Local-energy lower bounds in the ¹S sector of the two-electron ion with Z = 0.9

Two electrons move in continuous space around a fixed nucleus of charge 0.9. In atomic units,
H = p₁²/2 + p₂²/2 − 0.9/r₁ − 0.9/r₂ + 1/r₁₂.
The ¹S sector has L = 0, even parity and symmetry in the positions of 1 and 2. Its continuum starts at E∞ = −0.405, the 1s energy of the one-electron ion. Bound the bottom E₁ of its spectrum from below without knowing any higher level, with gaps relative to |E∞|.

Bounds are rounded outwards (lower ones down, upper ones up). Gaps come from the printed numbers, as does the final percentage, which is rounded up.

Barta's inequality. Take φ = exp(−S), which needn't be normalizable. Writing ψ = φf gives ⟨H⟩ = ∫ |φ|² Σᵢ|∇ᵢf|²/(2mᵢ) + ⟨Hφ/φ⟩, so E₁ is at least the infimum of the local energy Hφ/φ = V + Σᵢ(ΔᵢS − |∇ᵢS|²)/(2mᵢ). The poles of the potential V cancel if S's slope in each distance is exactly that pair's reduced mass times its attraction, here 1 × 0.9 and −0.5 × 1. That gives S₀ = 0.9r₁ + 0.9r₂ − 0.5r₁₂ and, with θᵢ the angle at particle i,
Hφ/φ = −1.06 + 0.45 cos θ₁ + 0.45 cos θ₂.
This is least on a straight line, since a stationary triangle would need all three cosines' coefficients to share a strict sign. With particle 1, 2 or 3 in the middle it is −1.06, −1.06 or −0.16, so E₁ ≥ −1.06. Dropping the repulsion gives −0.81, which is better. From above, 154 Hylleraas terms reach only −0.40251457, so the bound is E₁ ≤ E∞ ≤ −0.40500000.

Cubic corrections. Take S = S₀ + P/(ℓ² + r₁² + r₂²) with ℓ = 4, where the cubic P leaves those slopes unchanged wherever two particles meet. Hφ/φ is concave in P, so the best P solves a convex problem. Its terms were dropped one at a time, always the one least missed on a sample of triangles. The table admits them in the reverse order, and gives the best bound so far:
term added | E₁ ≥ | gap/|E∞|
(r₁ + r₂)(r₁r₂ − r₁₂²) | −1.06 | 1.6
r₁₂² | −0.842 | 1.1
(r₁³ + r₂³) | −0.673 | 0.66
r₁₂³ | −0.659 | 0.63
[r₁r₂(r₁ + r₂ − r₁₂) + r₁₂(r₁² + r₂²)/2] | −0.596 | 0.47
(r₁² + r₂²) | −0.568 | 0.40
With all the terms, ℓ = 0.4 gives −0.665, ℓ = 1 gives −0.622 and ℓ = 9 gives −0.665.

Certificates. Clearing denominators turns Hφ/φ − E into a polynomial of degree 11, and its Bernstein coefficients are checked to be nonnegative on boxes of size and shape that cover all triangles, however large. With P's coefficients rounded, which can cost a little,
P = 0.59r₁₂² − 0.26(r₁ + r₂)(r₁r₂ − r₁₂²) proves E₁ ≥ −0.844;
P = 1.3r₁₂² − 0.38(r₁³ + r₂³) − 0.13(r₁ + r₂)(r₁r₂ − r₁₂²) proves E₁ ≥ −0.683;
P = 0.95(r₁² + r₂²) + 0.82r₁₂² − 0.73(r₁³ + r₂³) − 0.34r₁₂³ − 0.54(r₁ + r₂)(r₁r₂ − r₁₂²) + 0.6[r₁r₂(r₁ + r₂ − r₁₂) + r₁₂(r₁² + r₂²)/2] proves E₁ ≥ −0.573. On a few triangles, the local energy of S₀ compares as follows with that for the last P, whose three parts use the unrounded slopes:
r₁, r₂, r₁₂ | Hφ/φ for S₀ | S's three slopes | V | terms linear in S | quadratic term | Hφ/φ
1, 2, 3 | −0.16 | 0.999, 0.884, −0.226 | −1.017 | 1.272 | −0.516 | −0.261
1, 5, 4 | −1.06 | 0.924, 0.290, −9.52e-4 | −0.83 | 0.95 | −0.47 | −0.35
1, 5, 6 | −0.16 | 1.02, 0.440, −0.100 | −0.91 | 1.06 | −0.48 | −0.33
2, 3, 4 | −0.36 | 0.872, 0.657, −0.0814 | −0.500 | 0.474 | −0.507 | −0.533
3, 4, 5 | −0.43 | 0.743, 0.508, 0.00732 | −0.33 | 0.23 | −0.41 | −0.51
6, 8, 10 | −0.43 | 0.662, 0.325, 0.0759 | −0.16 | 0.07 | −0.33 | −0.42

What holds the cubic bound down at ℓ = 4. The dual optimum (uncertified) is a distribution over the triangles where Hφ/φ is least, here with r₁ ≤ r₂. Each row merges nearby triangles and shows the heaviest:
weight | r₁, r₂, r₁₂
54% | 2.89, 2.89, 5.07
22% | 0.952, 0.952, ≈ 0 (flat)
17% | infinitely large, as ≈ 0 : 1.00 : 1.00 (flat)
6% | ≈ 0, 2.40, 2.40 (flat)
1% | all others

Higher degrees. Take S = S₀ + P/(ℓ² + r₁² + r₂²)ⁿ, with P of degree 2n + 1 and ℓ from a coarse scan:
n | coefficients | ℓ | E₁ ≥ | gap/|E∞| | seconds
1 | 6 | 4 | −0.568 | 0.40 | 0.3
2 | 23 | 4 | −0.4357 | 0.076 | 1
3 | 55 | 4 | −0.4102 | 0.013 | 7
4 | 106 | 4 | −0.40500406 | 1.0e-5 | 40
At n = 4 the search stopped at its tolerance, 1e-5 of the energy.
So −0.40500406 ≤ E₁ ≤ −0.40500000. That doesn't decide whether the outer electron binds, but any binding is under 0.0011% of |E∞|.